BC¹⁰⁺ at a bond length of 0.6, lowest π state: a two-sided bound from Temple's inequality, and the terms that raise the lower bound

An electron moves around two fixed nuclei on the z axis: A, of charge 6, at z = −0.3, and B, of charge 5, at z = 0.3. Its distances are a from A and b from B. E is the lowest level with angular momentum 1 about the z axis. In atomic units, without the constant Coulomb energy between A and B,
  H = −∇²/2 + V, with V = −6/a − 5/b.
The task is to bound E from both sides, without a basis set. Proved bounds are rounded outwards at each step, starting from unrounded values. The window and the final percentages come from the printed energies, and a number after “at most” is rounded up.

Use the prolate spheroidal coordinates λ = 5(a + b)/3 and μ = 5(a − b)/3, and let p = λ² − μ², so that λ ≥ 1, −1 ≤ μ ≤ 1 and V = 10μ/(3p) − 110λ/(3p). The lowest state is unique and has no nodes beyond those that its symmetry forces, so it is χ times a function of λ and μ, where χ = x + iy. As ∇²χ = 0, ∇²(χf) = χΔf, where Δf = ∇²f + 2∇χ·∇f/χ. Then
  |∇λ|² = 100(λ² − 1)/(9p), |∇μ|² = 100(1 − μ²)/(9p), ∇λ·∇μ = 0, Δλ = 400λ/(9p), Δμ = −400μ/(9p).

Let E₁ be the next level among states of this form, or the start of their continuum if there is none. On these states (H − E)(H − E₁) ≥ 0, as no level lies between. For a trial state with mean ⟨H⟩ < E₁ and variance σ² = ⟨H²⟩ − ⟨H⟩², that gives
  ⟨H⟩ − σ²/(E₁ − ⟨H⟩) ≤ E ≤ ⟨H⟩ (Temple's inequality).
E₁ may be replaced by a proved lower bound that is still above ⟨H⟩, but not by a variational estimate, which is too high. So first bound E₁ from below.

Give the nuclei shares κ₁ and κ₂ of the kinetic energy, with κ₁ + κ₂ = 1. The two parts are hydrogen-like, with levels −18/(κ₁n²) and −25/(2κ₂n²) for n ≥ 2. At the best split, these add up to −(6/n₁ + 5/n₂)²/2. By Weyl's inequality, n₁ = n₂ = 2 bounds the lowest level, and n₁ = 3, n₂ = 2 the second. This proves E₁ ≥ −10.125.

That argument ignores how much the two nuclei's lowest orbitals overlap. The Birman–Schwinger principle uses it. Let T = (k² − ∇²)/2. The eigenvalues of T⁻¹(1/a) are 1/(kn) for n ≥ 2, and the largest belongs to the Sturmian χ exp(−ka). So in the inner product ⟨f|T|g⟩,
  kT⁻¹(6/a + 5/b) ≤ 11/3 + (6Π₁ + 5Π₂)/6,
where Π₁ and Π₂ project on the two nuclei's Sturmians. Their overlap is O = (1 + w + w²/3) exp(−w), with w = 0.6k, so the second largest eigenvalue of 6Π₁ + 5Π₂ is Λ = 5.5 − √(0.25 + 30O²). At most one level lies below −k²/2 if 11/3 + Λ/6 ≤ k. Iterate, working from unrounded values and rounding k up:
  k | O | Λ | 11/3 + Λ/6
  4.5 | 0.4120 | 3.1888 | 4.1981
  4.2 | 0.4535 | 2.9661 | 4.1610
  4.17 | 0.4578 | 2.9430 | 4.1572
  4.16 | 0.4593 | 2.9353 | 4.1559
The condition holds at k = 4.16, which proves E₁ ≥ −8.66.

The better of these is E₁ ≥ −8.66. Now take ψ = χP exp(−S). For any function g,
  H(χg exp(−S)) = χ(Wg + ∇S·∇g − Δg/2) exp(−S), with W = V + ΔS/2 − |∇S|²/2.
The variance is the mean square of Hψ/ψ − ⟨H⟩, the deviation of the local energy. Each round shows how much of it lies in a few regions, but chooses its term by scanning a fixed list of 17 terms for P and 3 for S, with S limited to three terms in all. A constant in a denominator is tried at two values, and the better is used. Terms are ranked by the lower bound that they give. The best term, one of the next four, the one with the lowest ⟨H⟩ and a few drawn at random are shortlisted and optimized more thoroughly, and the best of them is kept. A large variational calculation, which is no part of the proof, is done first to set the regions and the constants, to measure gains and to judge when to stop.
The tables below are only computed. Those of the shortlists use unrounded values, and leave out near-ties with the best. For each state that is kept, P is optimized again after S is rounded, and ⟨H⟩ and σ² are enclosed by quadrature with rigorous error bounds.

Start with S = 1.3λ + 0.2μ and P = 1. The local energy is
  W = −169(λ² − 1)/(18p) − 2(1 − μ²)/(9p) − 70λ/(9p) − 10μ/(9p),
so its mean and variance follow from those of its terms, which are shown rounded:
  term | mean | covariances with the terms so far
  (λ² − 1)/p | 0.78375 | 0.02503
  (1 − μ²)/p | 0.21625 | −0.02503, 0.02503
  λ/p | 0.50944 | −0.02524, 0.02524, 0.03869
  μ/p | −0.02163 | 0.00082, −0.00082, −0.00500, 0.02621
Then ⟨H⟩ ≈ −11.3449 and σ² ≤ 0.808. Temple's correction is at most 0.808/2.68 ≤ 0.302, which proves −11.647 ≤ E ≤ −11.344.

Round 1. Of five regions, which may overlap, those with the most variance are:
  region | probability | share of σ² | mean deviation there
  b < 0.3 | 3% | 31% | −1.5
  μ < −0.7 | 7% | 32% | −1.3
  μ > 0.6 | 7% | 37% | −1.4
With S = αλ + βμ, some shortlisted terms for P have these values of ∇S·∇g − Δg/2:
  g = μ²/λ: (−100/λ + 100μ²/λ³ + 100αμ²/λ² + 200βμ/λ + 600μ²/λ − 100αμ² − 200βμ³/λ)/(9p)
  g = λμ²: (100λ(3μ² − 1) + 200βλ(μ − μ³) + 100αμ²(λ² − 1))/(9p)
With all the parameters optimized again for each shortlisted term:
  term | its coefficient | ⟨H⟩ | σ² | lower bound
  μ²/λ in P | 0.23 | −11.36372 | 0.209 | −11.4410
  λμ² in P | 0.14 | −11.36766 | 0.202 | −11.4421
  μ² in S | −0.20 | −11.37436 | 0.0573 | −11.3954
Keep μ² in S. Rounded, S = 1.3λ + 0.17μ − 0.2μ² and P = 1.
Then ⟨H⟩ ≈ −11.37380 and σ² ≤ 0.0592. Temple's correction is at most 0.0592/2.71 ≤ 0.0219, which proves −11.3958 ≤ E ≤ −11.3738.

Round 2. Of five regions, which may overlap, those with the most variance are:
  region | probability | share of σ² | mean deviation there
  λ > 3.5 | 9% | 38% | 0.49
  μ < −0.7 | 8% | 12% | 0.01
  μ > 0.6 | 8% | 12% | −0.07
With S = αλ + βμ + γμ², some shortlisted terms for P have these values of ∇S·∇g − Δg/2:
  g = λμ⁴: (600λ(2μ⁴ − μ²) + 400βλ(μ³ − μ⁵) + 800γλ(μ⁴ − μ⁶) + 100αμ⁴(λ² − 1))/(9p)
  g = 1/(5 + λ): (100α(1 − λ²)/(5 + λ)² + 200λ/(5 + λ)² + 100(1 − λ²)/(5 + λ)³)/(9p)
  g = λ²: (100(1 − 5λ²) + 200α(λ³ − λ))/(9p)
  g = 1/λ: (100/λ³ + 100α/λ² + 100/λ − 100α)/(9p)
  g = μ³: (300(3μ³ − μ) + 300β(μ² − μ⁴) + 600γ(μ³ − μ⁵))/(9p)
  g = μ⁴: (200(7μ⁴ − 3μ²) + 400β(μ³ − μ⁵) + 800γ(μ⁴ − μ⁶))/(9p)
With all the parameters optimized again for each shortlisted term:
  term | its coefficient | ⟨H⟩ | σ² | lower bound
  λμ⁴ in P | no gain (meaning under about 1% of what is left to gain)
  1/(5 + λ) in P | −3.0 | −11.379774 | 0.00176 | −11.38042
  λ² in P | −0.013 | −11.379051 | 0.0141 | −11.38425
  1/λ in P | −0.11 | −11.379247 | 0.00747 | −11.38200
  μ³ in P | 0.0089 | −11.374389 | 0.0560 | −11.3950
  μ⁴ in P | −0.0082 | −11.374382 | 0.0565 | −11.3952
Keep 1/(5 + λ) in P. Rounded, S = 1.427λ + 0.166μ − 0.205μ² and P = 1 − 3.05/(5 + λ).
Then ⟨H⟩ ≈ −11.3797731 and σ² ≤ 0.00178. Temple's correction is at most 0.00178/2.71 ≤ 6.57×10⁻⁴, which proves −11.380431 ≤ E ≤ −11.379773.

Round 3. Of five regions, which may overlap, those with the most variance are:
  region | probability | share of σ² | mean deviation there
  a < 0.3 | 6% | 46% | −0.04
  b < 0.3 | 4% | 10% | −0.003
  μ < −0.7 | 8% | 30% | 0.024
With S = αλ + βμ + γμ², some shortlisted terms for P have these values of ∇S·∇g − Δg/2:
  g = 1/λ²: (300/λ⁴ + 200α/λ³ + 100/λ² − 200α/λ)/(9p)
  g = λ: (100α(λ² − 1) − 200λ)/(9p)
  g = μ⁶: (300(9μ⁶ − 5μ⁴) + 600β(μ⁵ − μ⁷) + 1200γ(μ⁶ − μ⁸))/(9p)
  g = μ⁵: (1000(2μ⁵ − μ³) + 500β(μ⁴ − μ⁶) + 1000γ(μ⁵ − μ⁷))/(9p)
With all the parameters optimized again for each shortlisted term:
  term | its coefficient | ⟨H⟩ | σ² | lower bound
  1/λ² in P | −0.0037 | −11.3797851 | 0.00160 | −11.380374
  λ in P | no gain
  μ³ in P | 0.0046 | −11.3798112 | 5.10×10⁻⁴ | −11.379999
  μ⁴ in P | −0.0038 | −11.3797861 | 0.00122 | −11.380234
  λμ⁴ in P | −0.0022 | −11.3797776 | 0.00134 | −11.380269
  μ⁶ in P | −0.0025 | −11.3797848 | 0.00129 | −11.380260
  μ⁵ in P | 0.0033 | −11.3798082 | 7.41×10⁻⁴ | −11.380081
Keep μ³ in P. Rounded, S = 1.427λ + 0.174μ − 0.206μ² and P = 1 − 3.05/(5 + λ) + 0.0046μ³.
Then ⟨H⟩ ≈ −11.3798110 and σ² ≤ 5.17×10⁻⁴. Temple's correction is at most 5.17×10⁻⁴/2.71 ≤ 1.91×10⁻⁴, which proves −11.380002 ≤ E ≤ −11.379810.

Round 4. Of five regions, which may overlap, those with the most variance are:
  region | probability | share of σ² | mean deviation there
  a < 0.3 | 6% | 21% | −0.015
  b < 0.3 | 4% | 30% | −0.023
  μ > 0.6 | 8% | 26% | −0.009
With S = αλ + βμ + γμ², some shortlisted terms for P have these values of ∇S·∇g − Δg/2:
  g = λμ: (100αμ(λ² − 1) + 100βλ(1 − μ²) + 200γλ(μ − μ³))/(9p)
  g = 1/(1 + λ): (100α(1 − λ²)/(1 + λ)² + 200λ/(1 + λ)² + 100(1 − λ²)/(1 + λ)³)/(9p)
With all the parameters optimized again for each shortlisted term:
  term | its coefficient | ⟨H⟩ | σ² | lower bound
  λμ⁴ in P | −0.0018 | −11.3798140 | 2.45×10⁻⁴ | −11.379904
  λμ in P | no gain
  1/(1 + λ) in P | −0.083 | −11.3798230 | 3.36×10⁻⁴ | −11.379946
  1/λ² in P | −0.0037 | −11.3798221 | 3.50×10⁻⁴ | −11.379951
  λ² in P | 0.0042 | −11.3798205 | 3.72×10⁻⁴ | −11.379957
  μ⁶ in P | −0.0020 | −11.3798165 | 2.30×10⁻⁴ | −11.379901
  μ⁵ in P | no gain
Keep μ⁶ in P, although 1/(1 + λ) in P gives a lower ⟨H⟩. Rounded, S = 1.427λ + 0.173μ − 0.2085μ² and P = 1 − 3.04/(5 + λ) + 0.0041μ³ − 0.002μ⁶.
Then ⟨H⟩ ≈ −11.37981376 and σ² ≤ 2.43×10⁻⁴. Temple's correction is at most 2.43×10⁻⁴/2.71 ≤ 8.97×10⁻⁵, which proves −11.3799035 ≤ E ≤ −11.3798137.

Round 5. Of five regions, which may overlap, those with the most variance are:
  region | probability | share of σ² | mean deviation there
  a < 0.3 | 6% | 18% | −0.002
  λ > 3.5 | 7% | 32% | −0.030
  μ < −0.7 | 8% | 17% | 0.010
With S = αλ + βμ + γμ², some shortlisted terms for P have these values of ∇S·∇g − Δg/2:
  g = μ²: (100(5μ² − 1) + 200β(μ − μ³) + 400γ(μ² − μ⁴))/(9p)
With all the parameters optimized again for each shortlisted term:
  term | its coefficient | ⟨H⟩ | σ² | lower bound
  1/λ in P | −0.0098 | −11.37982720 | 7.26×10⁻⁵ | −11.3798539
  λμ in P | 0.00041 | −11.37981707 | 2.25×10⁻⁴ | −11.3798999
  μ² in P | no gain
  λ in P | no gain
  1/λ² in P | −0.0035 | −11.37982656 | 8.22×10⁻⁵ | −11.3798568
  1/(1 + λ) in P | −0.080 | −11.37982743 | 6.66×10⁻⁵ | −11.3798519
  μ⁴ in P | −0.0034 | −11.37981692 | 1.82×10⁻⁴ | −11.3798837
Keep 1/(1 + λ) in P. Rounded, S = 1.413λ + 0.1734μ − 0.2086μ² and P = 1 − 2.46/(5 + λ) + 0.0047μ³ − 0.0022μ⁶ − 0.082/(1 + λ).
Then ⟨H⟩ ≈ −11.37982744 and σ² ≤ 6.69×10⁻⁵. Temple's correction is at most 6.69×10⁻⁵/2.71 ≤ 2.47×10⁻⁵, which proves −11.3798522 ≤ E ≤ −11.3798274.
The last table's best bound is within the search's tolerance of the large calculation's E, so stop here.

The window is 2.5×10⁻⁵ wide, at most 2.2×10⁻⁶ of the binding energy below the continuum for this symmetry at 0. The large variational calculation gives E ≈ −11.3798289 and E₁ ≤ −6.91 (computed). So 94% of the window lies below E, and a better bound on E₁ could cut Temple's correction by at most 40%.